Delsarte–Yudin and Cohn–Woo three-point bounds for 58 particles on the sphere S¹¹ with the Riesz repulsion 1/√r

N = 58 classical particles lie on the unit sphere in ℝ¹², and r is the chord between two. The energy E sums 1/√r over all 1653 pairs, and E₀ is its minimum.

Bounds are rounded outwards (lower ones down, upper ones up). The percentages that pairs and triples leave or close come from the printed bounds.

With t = x·y = 1 − r²/2, a pair has f(t) = 1/(2 − 2t)^(1/4). The zonal polynomials of S¹¹ are P₁ = t, P₂ = (12t² − 1)/11, P₃ = (14t³ − 3t)/11, P₄ = (224t⁴ − 84t² + 3)/143, … By the addition theorem, each structure factor S_k = 1 + (1/29) Σ_pairs P_k(t) is a sum of squares. For h = Σ c_k P_k,
E = 1682 c₀ − 29 h(1) + Σ_pairs (f − h) + 29 Σ_(k≥1) c_k S_k,
so E₀ ≥ 1682 c₀ − 29 h(1) if h ≤ f and c₁, c₂, … ≥ 0.

Where should h touch f? The uniform moments are ⟨t^j⟩ = 0, 1/12, 0, 1/56, … If S₁ to S_m vanished, a particle's 57 partners would have Σ t^j = 58⟨t^j⟩ − 1 = −1, 23/6, −1, 1/28, … up to j = m. Rule m, the Gauss or Radau quadrature for these sums, puts w partners at each root t of a polynomial. As f's derivatives are nonnegative, its Hermite interpolant there is an h ≤ f. Each has c_k ≥ 0, and proves E₀ ≥ 29 Σ w f. The last column is the rule's own 1 + Σ w P_(m+1)(t), which no real configuration can make negative. All entries are calculated from the unrounded t and w.
m | polynomial | t (w) | f(t) | lower bound | S_(m+1)
1 | 57t + 1 | −0.018 (57) | 0.8372 | 1383.9 | −4.2
2 | (t + 1)(336t − 17) | −1 (3.7), 0.051 (53.3) | 0.7071, 0.8519 | 1392.64 | −3.4
3 | 270t² + 66t − 17 | −0.401 (17.81), 0.157 (39.19) | 0.7729, 0.8775 | 1396.518 | 0.71
At m = 4 the rule needs w = −1.3 at t = −1. Rule 3 has S₅ = 1.6, S₆ = 1.1, S₇ = 0.70, S₈ = 0.98, S₉ = 1.1, and nothing negative up to k = 16, so by duality those degrees add nothing.

For an explicit h of degree 3, round the nodes to −0.4, −0.4, 0.15, 0.15 (doubled where h is tangent). Calculated unrounded and shown to 6 decimals, f's divided differences are
order 0: 0.773055, 0.773055, 0.875765, 0.875765
order 1: 0.138046, 0.186746, 0.257578
order 2: 0.088546, 0.128786
order 3: 0.073164
h = 0.773055 + 0.138046(t + 0.4) + 0.088546(t + 0.4)² + 0.073164(t + 0.4)²(t − 0.15)
= 0.840685 + 0.211809t + 0.136102t² + 0.073164t³
= 0.852027 + 0.227487 P₁ + 0.12476 P₂ + 0.057486 P₃.
Here f − h = (t + 0.4)²(t − 0.15)² f⁽⁴⁾(ξ)/24 ≥ 0, h(1) = 1.26176 and E₀ ≥ 1396.51.

Could real particles follow rule 3? Call its shells A, B. The polynomials ℓ_a = Σ ℓ_ak P_k that are 1 on shell a and 0 on the others are 0.281 − 1.7914 P₁, 0.719 + 1.7914 P₁. Sums of their products would be uniform averages, so a pair in shell c, at t, would carry 58 Σ ℓ_ak ℓ_bk P_k(t)/n_k − ℓ_a(1)δ_bc − ℓ_b(1)δ_ac triangles with the other sides a and b, where n_k = 1, 12 counts harmonics. The table uses the unrounded t and ℓ.
ab on c | Gram determinant | count
AA on A | 0.388 | 1.377
AB on A | 0.704 | 15.434
BB on A | 0.77 | 23.755
AA on B | 0.704 | 7.015
AB on B | 0.77 | 10.796
BB on B | 0.934 | 27.392
The counts aren't all integers. About one particle, each of its B partners would see others at azimuthal cosines −0.437 (×10.796), 0.136 (×27.392), so (from the unrounded values) their structure factors on S¹⁰ would start 0, 0, 0.22, 0.94, 1.55, 0.99.

For three distinct particles x, y, z let u = x·y, v = x·z, p = y·z − uv and q = (1 − u²)(1 − v²). The zonal polynomials of the azimuths about x become Q₀ = 1, Q₁ = p, Q₂ = (11p² − q)/10, Q₃ = (13p³ − 3pq)/10, Q₄ = (65p⁴ − 26p²q + q²)/40, Q₅ = (17p⁵ − 10p³q + pq²)/8, … Averaged over triples, M_k[i, j] = 56⟨u^i v^j Q_k⟩ + ⟨u^(i+j) (1 − u²)^k⟩ is positive semidefinite, by the same addition theorem, and the Gram determinant requires q ≥ p². A semidefinite program adds this up to total degree D, and interval arithmetic verifies its bound.
D | moments | nearest shells t (w) with w > 0.06, uncertified | lower bound | seconds
6 | 22 | −0.4 (17.8), 0.16 (39.2) | no gain | 0.07
8 | 40 | −0.4 (17.8), 0.16 (39.2) | no gain | 0.2
10 | 66 | −0.4 (17.8), 0.16 (39.2) | no gain | 0.6
12 | 101 | −0.4 (17.8), 0.16 (39.2) | no gain | 1.5

The best of 955 numerical descents has, numerically, 13 kinds of site, with t from −0.618 to 0.332. Its verified energy gives 1396.518 ≤ E₀ ≤ 1396.710. Random positions average 1411.31, so the correlation energy (the amount that the upper bound saves) is 14.60. Pairs alone leave 1.3% of the correlation energy. Triples close 0% of that at D = 6, 0% at D = 8, 0% at D = 10 and 0% at D = 12, leaving 1.3%.